The equation of state of the Hubbard model on the zigzag ladder

Spin-½ electrons move on an infinite one-dimensional lattice. The bonds are of two types:
  α (first neighbours): j–(j+1), with t = 1
  β (second neighbours): j–(j+2), with t = −1
Each site has four bonds.

  H = −Σ_bonds t T_ij + Σ_sites U d_i,

with T_ij = Σ_σ (c†_iσ c_jσ + h.c.), n_i = n_i↑ + n_i↓ and d_i = n_i↑ n_i↓. Here U = 12. Let e(n) be the ground-state energy per site at n electrons per site. What do bounds on it prove about the chemical potential, the charge gap at n = 1 and phase separation?

Bounds are rounded outwards (lower ones down, upper ones up), the lines' intercepts down and trial values Φ up; a tiny safety margin can shift even round values. Percentages come from the printed numbers.

Lower bounds come from Anderson's argument. In a symmetry-averaged state equivalent terms have equal means, so one cell of H − μ Σ n_i has the same mean as any cluster operator h with the same total coefficient for each type of term. That mean is at least the lowest level of h over all particle numbers. The coefficients are optimized on the sites 0 1 2 3, and then on 0 1 2 3 4 5 6 7, there with T_ij and S_i·S_j allowed on further pairs (S_i the spin at i), in 10 s a point. Upper bounds are from matrix-product states of bond dimension up to 56. The gap between the two is given relative to the energy that the upper bound gains over uncorrelated sites, filled at random so as to minimize just the on-site terms.

At n = 1, with sites numbered from 1 as listed, the coefficients on four sites, at μ = 4.63, round to
  h = −0.61(T_12 + T_34)/2 − 0.39 T_23 + (T_13 + T_24)/2 + 1.38(d_1 + d_4)/2 + 10.62(d_2 + d_3)/2 + 0.09(n_1 + n_4)/2 − 4.72(n_2 + n_3)/2.
With 0, 1, 2, … electrons the lowest levels are about 0.00, −2.76, −5.02, −5.298, −5.309, −4.56, −3.69, −0.83, 2.74. The proved minimum gives e ≥ −5.3092 + 4.63 ≥ −0.680.

The table's other lower bounds, including all those on 8 sites, come from separate certificates that are not shown. Unless stated otherwise, what follows uses the better lower bound in each row. Each certificate holds at every density, as a line of slope μ below e(n).
n | lower bound, 4 sites | lower bound, 8 sites | upper bound | uncorrelated sites | gap | the better bound's line
1/3 | −0.751 | −0.687 | −0.649 | 0 | 5.9% | −0.184 − 1.509n
1/2 | −1.078 | −0.893 | −0.821 | 0 | 8.8% | −0.551 − 0.685n
2/3 | −1.119 | −0.922 | −0.860 | 0 | 7.2% | −1.042 + 0.18n
1 | −0.680 | −0.337 | −0.309 | 0 | 9.1% | −6.646 + 6.309n
4/3 | 2.623 | 2.833 | 2.903 | 4.000 | 6.4% | −11.314 + 10.61n
3/2 | 4.369 | 4.708 | 4.796 | 6.000 | 7.3% | −13.508 + 12.144n
5/3 | 6.787 | 6.902 | 6.956 | 8.000 | 5.2% | −16.165 + 13.84n
Exactly, e(0) = 0 and e(2) = 12.

Since e is convex, its slopes on either side of n lie between those of any chords to a lower and a higher density. The best chords give:
  n = 1/3: μ ≥ (−0.687 − 0)/(1/3) ≥ −2.07 and μ ≤ (−0.821 + 0.687)/(1/6) ≤ −0.80
  n = 1/2: μ ≥ (−0.893 + 0.649)/(1/6) ≥ −1.47 and μ ≤ (−0.860 + 0.893)/(1/6) ≤ 0.20
  n = 2/3: μ ≥ (−0.922 + 0.821)/(1/6) ≥ −0.61 and μ ≤ (−0.309 + 0.922)/(1/3) ≤ 1.84
  n = 1: μ ≥ (−0.337 + 0.860)/(1/3) ≥ 1.56 and μ ≤ (2.903 + 0.337)/(1/3) ≤ 9.72
  n = 4/3: μ ≥ (2.833 + 0.309)/(1/3) ≥ 9.42 and μ ≤ (4.796 − 2.833)/(1/6) ≤ 11.78
  n = 3/2: μ ≥ (4.708 − 2.903)/(1/6) ≥ 10.83 and μ ≤ (6.956 − 4.708)/(1/6) ≤ 13.49
  n = 5/3: μ ≥ (6.902 − 4.796)/(1/6) ≥ 12.63 and μ ≤ (12 − 6.902)/(1/3) ≤ 15.30
The charge gap at n = 1, the jump of the slope, is at most 9.72 − 1.56 = 8.16. Chords cannot show that it is positive.

If two densities coexist, e is linear between them. That rules out these pairs, and any that enclose them:
  0 and 1/2: mixed with weights 1/3 and 2/3, they have energy at least −0.596, but e(1/3) ≤ −0.649;
  1/3 and 2/3: mixed with weights 1/2 and 1/2, they have energy at least −0.805, but e(1/2) ≤ −0.821;
  1/2 and 1: mixed with weights 2/3 and 1/3, they have energy at least −0.708, but e(2/3) ≤ −0.860;
  2/3 and 4/3: mixed with weights 1/2 and 1/2, they have energy at least 0.955, but e(1) ≤ −0.309;
  1 and 3/2: mixed with weights 1/3 and 2/3, they have energy at least 3.026, but e(4/3) ≤ 2.903;
  4/3 and 5/3: mixed with weights 1/2 and 1/2, they have energy at least 4.867, but e(3/2) ≤ 4.796;
  3/2 and 2: mixed with weights 2/3 and 1/3, they have energy at least 7.138, but e(5/3) ≤ 6.956.

At a given μ the density minimizes e − μn. A line a + sn and a trial value Φ of e − μn then require a + (s − μ)n ≤ Φ.
  At μ = 1.5 the state with n = 2/3 reaches −1.860, so n ≥ (−1.860 + 1.042)/(0.18 − 1.5) ≥ 0.61 and n ≤ (−1.860 + 6.646)/(6.309 − 1.5) ≤ 1.00.
  At μ = 4.5 the state with n = 1 reaches −4.809, so n ≥ (−4.809 + 1.042)/(0.18 − 4.5) ≥ 0.87 and n ≤ (−4.809 + 6.646)/(6.309 − 4.5) ≤ 1.02.
  At μ = 7.5 the state with n = 1 reaches −7.809, so n ≥ (−7.809 + 6.646)/(6.309 − 7.5) ≥ 0.97 and n ≤ (−7.809 + 11.314)/(10.61 − 7.5) ≤ 1.13.
  At μ = 11 the state with n = 4/3 reaches −11.763, so n ≥ (−11.763 + 11.314)/(10.61 − 11) ≥ 1.15 and n ≤ (−11.763 + 13.508)/(12.144 − 11) ≤ 1.53.